Weighted clusters for the spin-1/2 J–Q model on the simple cubic lattice, Q = 2

Spins 1/2 sit on the infinite simple cubic lattice. Its 3D cell has one site (A), and A(1,0,0) is A shifted by (1,0,0) cells. Each cell's three bonds are equivalent, with J = 1: A–A(1,0,0), A–A(0,1,0), A–A(0,0,1).
H = Σ J Sᵢ·Sⱼ − Q Σ R counts each bond once, with Q = 2 and ħ = 1. Each cell has a term R on the rings A–A(0,0,1)–A(0,1,1)–A(0,1,0), A–A(0,0,1)–A(1,0,1)–A(1,0,0) and A–A(0,1,0)–A(1,1,0)–A(1,0,0). On a ring 1–2–3–4, R = Π₁₂Π₃₄ + Π₁₄Π₂₃, with the singlet projector Πᵢⱼ = 1/4 − Sᵢ·Sⱼ. Bound the ground-state energy per site, e.

Bounds are rounded outwards (lower ones down, upper ones up). Unless stated otherwise, gaps and percentages come from the printed numbers.

Let c be the mean of ⟨S·S⟩ over the bonds and r that of ⟨R⟩ over the rings. Then e = 3c − 6r. One bond has S·S = −3/4, 1/4 at total spin 0, 1, with levels −0.75, 0.25. R lies between 0 and 3/2. Term by term, e ≥ −3 × 0.75 − 3 × 3 = −11.2500.

Any state bounds e from above. These repeat a unit along the given cell vectors, perhaps with commuting or disjoint gates on top, so that interval arithmetic can evaluate them on the infinite lattice.
optimized unit | repeated by | e ≤
two unentangled spins | (1,1,0) (1,0,1) (0,1,1) | −3.75 + 10⁻⁶
one 16-site cluster | (2,2,0) (2,−1,1) (1,−1,−2) | −4.3132
one 16-site cluster joined by four 4-site gates | (2,2,0) (2,−1,1) (1,−1,−2) | −4.5293

For Anderson's cluster bound, spread one cell's total couplings, 3 for c and −6 for r, over the matching terms in a cluster, to make an operator W. Averaged over its symmetry copies, ⟨W⟩ = e in the ground state, so e ≥ λ for its lowest eigenvalue λ. The weights can be tuned, and other terms added with weights that cancel over equivalent places, since neither changes that average. These are six of 29 clusters tried with tuned weights, each the best trade-off of bound and simplicity in its size range, except III, picked as a weaker contrast:
I, a square with two of its 16 neighbours: A, A(1,0,0), A(1,1,0), A(0,1,0), A(0,1,1), A(0,1,−1)
II, a hexagon with two of its 20 neighbours: A, A(1,0,0), A(1,1,0), A(1,1,1), A(0,1,1), A(0,0,1), A(0,1,0), A(0,1,2)
III, a hexagon with two of its 20 neighbours: A, A(1,0,0), A(1,1,0), A(1,1,1), A(0,1,1), A(0,0,1), A(0,1,0), A(1,0,1)
IV, A with its six neighbours and four further sites: A, A(−1,0,0), A(1,0,0), A(0,1,0), A(0,−1,0), A(0,0,1), A(0,0,−1), A(0,1,1), A(0,1,−1), A(0,−1,1), A(0,−1,−1)
V, A with its six neighbours and five further sites: A, A(−1,0,0), A(1,0,0), A(−2,0,0), A(0,1,0), A(0,−1,0), A(0,0,1), A(0,0,−1), A(0,1,1), A(0,1,−1), A(0,−1,1), A(0,−1,−1)
VI, A with its six neighbours and nine further sites: A, A(−1,0,0), A(1,0,0), A(−2,0,0), A(0,1,0), A(0,−1,0), A(0,0,1), A(0,0,−1), A(−1,1,0), A(−1,−1,0), A(−1,0,1), A(−1,0,−1), A(0,1,1), A(0,1,−1), A(0,−1,1), A(0,−1,−1)

The table has certified lower bounds on e, with the number of free weights in brackets. The gap is from a row's best bound to the best trial state's energy, relative to 3.7793, that state's depth below the infinite-temperature energy −0.75.
cluster | sites | bonds | equal weights | tuned weights | added pair terms | added four-site terms | gap | seconds
I | 6 | 6 | −10.0133 | −6.9858 (2) | −6.9228 (4) | −6.9161 (5) | 63% | <0.1
II | 8 | 10 | −7.6828 | −6.7547 (6) | −6.6130 (13) | −6.4481 (61) | 51% | 0.2
III | 8 | 12 | −7.7770 | none free | none free | none free | 86% | 0.1
IV | 11 | 14 | −7.0733 | −5.5734 (2) | −5.4796 (6) | −5.3811 (27) | 23% | 1
V | 12 | 15 | −7.1498 | −5.5734 (4) | −5.4722 (12) | −5.3644 (82) | 22% | 15
VI | 16 | 23 | −5.9643 | −5.3886 (7) | −5.1936 (24) | not run | 18% | 32
On VI, tuned weights close 40% of the gap from −5.9643 and added pair terms 14%. The 6 sites of I beat the 8 of III by 0.8609.

Number the sites of VI from 1 to 16. Each row's terms share its weight evenly.
for | terms | equal weight | mean in a ground state of that W | tuned weight
c | 1–2 | 3/23 | −0.396 | 1
c | 1–3 | 3/23 | −0.120 | 2.9
c | 1–5, 1–6, 1–7, 1–8 | 12/23 | −0.271 | 4.9
c | 2–4 | 3/23 | −0.136 | 0.3
c | 2–9, 2–10, 2–11, 2–12 | 12/23 | −0.286 | −0.9
c | 5–9, 6–10, 7–11, 8–12 | 12/23 | −0.418 | −1.8
c | 5–13, 5–14, 6–15, 6–16, 7–13, 7–15, 8–14, 8–16 | 24/23 | −0.337 | −3.4
r | 2–9–5–1, 2–11–7–1, 10–2–1–6, 12–2–1–8 | −3 | 0.903 | −3
r | 1–7–13–5, 6–15–7–1, 8–1–5–14, 16–6–1–8 | −3 | 0.770 | −3
Equal weights let c be −0.418 on 5–9 but −0.120 on the equivalent 1–3. Tuning gives these two terms the weights −0.45 and 2.9, and both means become −0.316 in a mixture of the tuned W's lowest states. For total Sᶻ = 0, 1, 2, 3, 4, W's lowest levels are −5.3892, −5.3892, −5.3892, −5.3173, −5.2258, and no other sector goes below the least of them. With these rounded weights, interval Cholesky factorization proves W ≥ −5.3892, so e ≥ −5.3892. The table's −5.3886 comes from a separate certificate, with the weights tuned to seven decimals.

That optimum still tells apart operators that the lattice makes equivalent. Added terms equalize the sets (a), (b) and (c) in turn, each the best of up to four tried, using 13 of the 17 further free weights.
set | added terms | mean just before its turn | weight
(a) | S·S on 1–9, 1–10, 1–11, 1–12 | 0.200 | −2.49
(a) | S·S on 1–13, 1–14, 1–15, 1–16 | 0.185 | −3.1
(a) | S·S on 2–5, 2–6, 2–7, 2–8 | 0.220 | 1.28
(a) | S·S on 3–5, 3–6, 3–7, 3–8 | 0.238 | 1.33
(a) | S·S on 4–9, 4–10, 4–11, 4–12 | 0.245 | 0.73
(a) | S·S on 5–7, 5–8, 6–7, 6–8 | 0.232 | 1.28
(a) | S·S on 9–11, 9–12, 10–11, 10–12 | 0.241 | 0.46
(a) | S·S on 9–13, 9–14, 10–15, 10–16, 11–13, 11–15, 12–14, 12–16 | 0.233 | 0.51
(b) | S·S on 1–4 | 0.173 | −0.66
(b) | S·S on 2–3 | 0.226 | 0.53
(b) | S·S on 5–6, 7–8 | 0.211 | −0.33
(b) | S·S on 9–10, 11–12 | 0.230 | 0.2
(b) | S·S on 13–14, 13–15, 14–16, 15–16 | 0.233 | 0.26
(c) | S·S on 2–13, 2–14, 2–15, 2–16 | −0.174 | 0.46
(c) | S·S on 3–13, 3–14, 3–15, 3–16 | −0.243 | −0.45
(c) | S·S on 5–11, 5–12, 6–11, 6–12, 7–9, 7–10, 8–9, 8–10 | −0.210 | −0.01
The nine earlier weights are now 1.12, 2.88, 4.74, 0.53, −0.15, −1.85, −4.27, −2.81, −3.19. With this rounding, W ≥ −5.2013, so e ≥ −5.2013, a gain of 0.1879. With unrounded weights, the three steps bring 80%, 13% and 7% of the gain. The table's −5.1936 comes from a separate certificate, with all 24 free weights tuned to seven decimals.

The best lower bound is the table's entry for VI with added pair terms, whose certificate isn't printed. So −5.1936 ≤ e ≤ −4.5293, which is 0.7793 to 1.4436 below the unentangled state's −3.75. Diagonalizing 16 sites with periods (2,2,0) (2,−1,1) (1,−1,−2) gives an uncertified −5.1615.
uncertified mean | optimum of cluster VI | best trial state | difference × coefficient in e
c | −0.3033 | −0.2868 | 0.0495
r | 0.7140 | 0.6115 | 0.6150
The last column adds up to 0.6645, which differs from cluster VI's gap of 0.6643 owing to rounding.

Retuning cluster V, without added terms, at other values of Q gives these bounds, beside its uncertified means:
Q | e ≥ | c | r
0.5 | −2.1082 | −0.32 | 0.76
1 | −3.2550 | −0.32 | 0.77
1.5 | −4.4120 | −0.31 | 0.77
2.5 | −6.7371 | −0.30 | 0.78
3 | −7.9022 | −0.30 | 0.78
4 | −10.2347 | −0.30 | 0.78
Used as a trial state at another Q, the original ground state has energy e + (−3r)(Q − 2), which can't be below that row's bound. Since e ≤ −4.5293, Q = 4 gives r ≤ (−10.2347 + 4.5293)/(−6) ≤ 0.951 and Q = 0.5 gives r ≥ (−2.1082 + 4.5293)/4.5 ≥ 0.538.